Intermediate Hamiltonians for the field of an exponential charge

In the continuum in three dimensions, H = −½∇² + V(r) in atomic units, with V(r) = −1/r + (1/r + 0.02)e^(−0.04r). Bound the lowest level E with ℓ = 0 and with ℓ = 1, by splitting off a solvable Coulomb Hamiltonian H₀ and projecting the rest on N functions. Errors, in brackets, are relative to the binding energy.

Bounds are rounded outwards (lower ones down, upper ones up), and the Sturmians' κ and Z in the safe direction. Errors come from the printed numbers.

Write H = H₀ + W with W > 0. By Cauchy–Schwarz, W ≥ Σ|i⟩(B⁻¹)ᵢⱼ⟨j| for any N functions, where Bᵢⱼ = ⟨i|1/W|j⟩. Bazley takes H₀'s lowest eigenstates, so the levels are bounded below by those of an N×N matrix, but capped at the first level of H₀ that is left out. Ritz's upper bound uses ⟨i|W|j⟩ in place of B⁻¹. Integrals and eigenvalues are enclosed in interval arithmetic, and errors are measured from the middle of a validated node count's interval. The tables give that matrix's lowest eigenvalue, the cap, and the resulting bounds.

For ℓ = 0, −0.0163279367 < E < −0.0163279366, and the next level is between −0.0127753 and −0.0127752. The base potential −1.05/r leaves W = 0.05/r + (1/r + 0.02)e^(−0.04r). H₀'s levels begin −0.55125, −441/3200 and −49/800, and its first two reduced radial functions are r e^(−21r/20) and (1 − 21r/40)r e^(−21r/40). In the first, ⟨1/W⟩ ≈ 1.41218, whose inverse 0.708125 replaces ⟨W⟩ ≈ 1.08251. For N = 2, with normalized functions, B ≈ [[1.41218, −0.560362], [−0.560362, 6.23664]] and B⁻¹ ≈ [[0.734305, 0.0659773], [0.0659773, 0.166271]].
N | matrix's lowest | cap | lower | Ritz | lower, next level
1 | 0.1569 | −441/3200 | −0.138 (745%) | 0.532 (3360%) | −0.138 (980%)
2 | 0.00413 | −49/800 | −0.0613 (275%) | 0.0148 (191%) | −0.0613 (380%)
3 | −0.01292 | −441/12800 | −0.0345 (111%) | −0.0109 (33%) | −0.0345 (170%)
4 | −0.016027 | −0.02205 | −0.0221 (35%) | −0.01558 (4.6%) | −0.0221 (73%)
6 | −0.0163481 | −9/800 | −0.016349 (0.13%) | −0.016315 (0.079%) | −0.012810 (0.27%)
The cap sets the lower bound on E at N = 1, 2, 3 and 4.

Bound Coulomb states are not complete, but the Sturmians Sₙ, which are r e^(−κr) times Laguerre polynomials orthonormal in the weight 1/r, are. With a base −Z/r, they make H₀ + ½κ² diagonal, with entries κ(n + 1) − Z for n = 0, 1, …. Projecting W on Sₙ/r then proves E ≥ −½κ² if that diagonal plus B⁻¹ is positive, and no omitted entry is negative. Any Z ≥ 1 keeps W positive, and Z is taken about as large as the omitted entries allow. The Ritz column uses its own κ, at which −½κ² is its result, with a safety margin of 0.00002%. For N = 1, κ = 0.525 and Z = 1.05 give the entries −0.525 and 0, and B⁻¹ ≈ 1.01127 lifts the first to 0.49. For N = 2, κ = 0.35 and Z = 1.05 give the entries −0.7, −0.35 and 0. Then B ≈ [[1.008582, −0.04294122], [−0.04294122, 1.074009]], and the sum [[0.293182, 0.0397096], [0.0397096, 0.582679]] has determinant 0.17.
N | κ | Z | lower | Sturmian Ritz | time
1 | 0.525 | 1.05 | −0.138 (745%) | −0.0096 (41%) | 40 ms
2 | 0.35 | 1.05 | −0.0613 (275%) | −0.0142 (13%) | 0.1 s
3 | 0.263 | 1.05 | −0.0346 (112%) | −0.01578 (3.4%) | 0.2 s
4 | 0.21 | 1.05 | −0.0221 (35%) | −0.016239 (0.54%) | 0.4 s
6 | 0.1807093674 | 1.26 | −0.0163279378 (7.0×10⁻⁶%) | −0.016327838 (0.00060%) | 0.6 s
From below, six Sturmians beat the best result with six bound states.

For ℓ = 1, −0.0142875853 < E < −0.0142875852, and the next level is between −0.01127244 and −0.01127243. With the base −1.05/r, H₀'s levels begin −441/3200, −49/800 and −441/12800, and its first two reduced radial functions are r²e^(−21r/40) and (1 − 7r/40)r²e^(−7r/20). In the first, ⟨1/W⟩ ≈ 5.09428, whose inverse 0.196299 replaces ⟨W⟩ ≈ 0.255752. For N = 2, with normalized functions, B ≈ [[5.094277, −2.127430], [−2.127430, 15.23785]] and B⁻¹ ≈ [[0.208452, 0.0291031], [0.0291031, 0.0696893]].
N | matrix's lowest | cap | lower | Ritz | lower, next level
1 | 0.05849 | −49/800 | −0.0613 (329%) | 0.118 (926%) | −0.0613 (444%)
2 | −0.00305 | −441/12800 | −0.0345 (141%) | 0.0024 (117%) | −0.0345 (206%)
3 | −0.01263 | −0.02205 | −0.0221 (55%) | −0.0113 (21%) | −0.0221 (96%)
4 | −0.0142480 | −49/3200 | −0.0154 (7.8%) | −0.01403 (1.8%) | −0.0154 (37%)
6 | −0.0142876613 | −441/51200 | −0.014287662 (0.00054%) | −0.014287508 (0.00054%) | −0.0112742 (0.016%)
The cap sets the lower bound on E at N = 1, 2, 3 and 4.

The deeper base −1.3/r, tuned for N = 6, has the levels −0.21125, −169/1800 and −169/3200. In its lowest state, ⟨1/W⟩ ≈ 3.18588, whose inverse 0.313885 replaces ⟨W⟩ ≈ 0.402585. For N = 2, with normalized functions, B ≈ [[3.18588, −1.25163], [−1.25163, 8.88685]] and B⁻¹ ≈ [[0.332270, 0.0467971], [0.0467971, 0.119117]].
N | matrix's lowest | cap | lower | Ritz | lower, next level
1 | 0.1026 | −169/1800 | −0.0939 (557%) | 0.192 (1440%) | −0.0939 (733%)
2 | 0.00616 | −169/3200 | −0.0529 (270%) | 0.0138 (197%) | −0.0529 (369%)
3 | −0.00986 | −0.0338 | −0.0338 (137%) | −0.0080 (44%) | −0.0338 (200%)
4 | −0.013621 | −169/7200 | −0.0235 (64%) | −0.0131 (8.3%) | −0.0235 (108%)
6 | −0.0142876208 | −169/12800 | −0.014287621 (0.00025%) | −0.014287543 (0.00030%) | −0.0133 (18%)
The cap sets the lower bound on E at N = 1, 2, 3 and 4.

With Sturmians, the entries are κ(n + 2) − Z. For N = 1, κ = 0.35 and Z = 1.05 give the entries −0.35 and 0, and B⁻¹ ≈ 0.933815 lifts the first to 0.58. For N = 2, κ = 0.263 and Z = 1.05 give the entries −0.524, −0.261 and 0.002. Then B ≈ [[1.117120, −0.09683753], [−0.09683753, 1.229656]], and the sum [[0.377312, 0.0709799], [0.0709799, 0.557825]] has determinant 0.21.
N | κ | Z | lower | Sturmian Ritz | time
1 | 0.35 | 1.05 | −0.0613 (329%) | −0.0092 (36%) | 60 ms
2 | 0.263 | 1.05 | −0.0346 (142%) | −0.0126 (12%) | 0.1 s
3 | 0.21 | 1.05 | −0.0221 (55%) | −0.01389 (2.8%) | 0.3 s
4 | 0.175 | 1.05 | −0.0154 (7.8%) | −0.014234 (0.38%) | 0.4 s
6 | 0.1690419222 | 1.35 | −0.01428758574 (3.4×10⁻⁶%) | −0.0142875802 (0.000035%) | 0.6 s
From below, six Sturmians beat the best result with six bound states.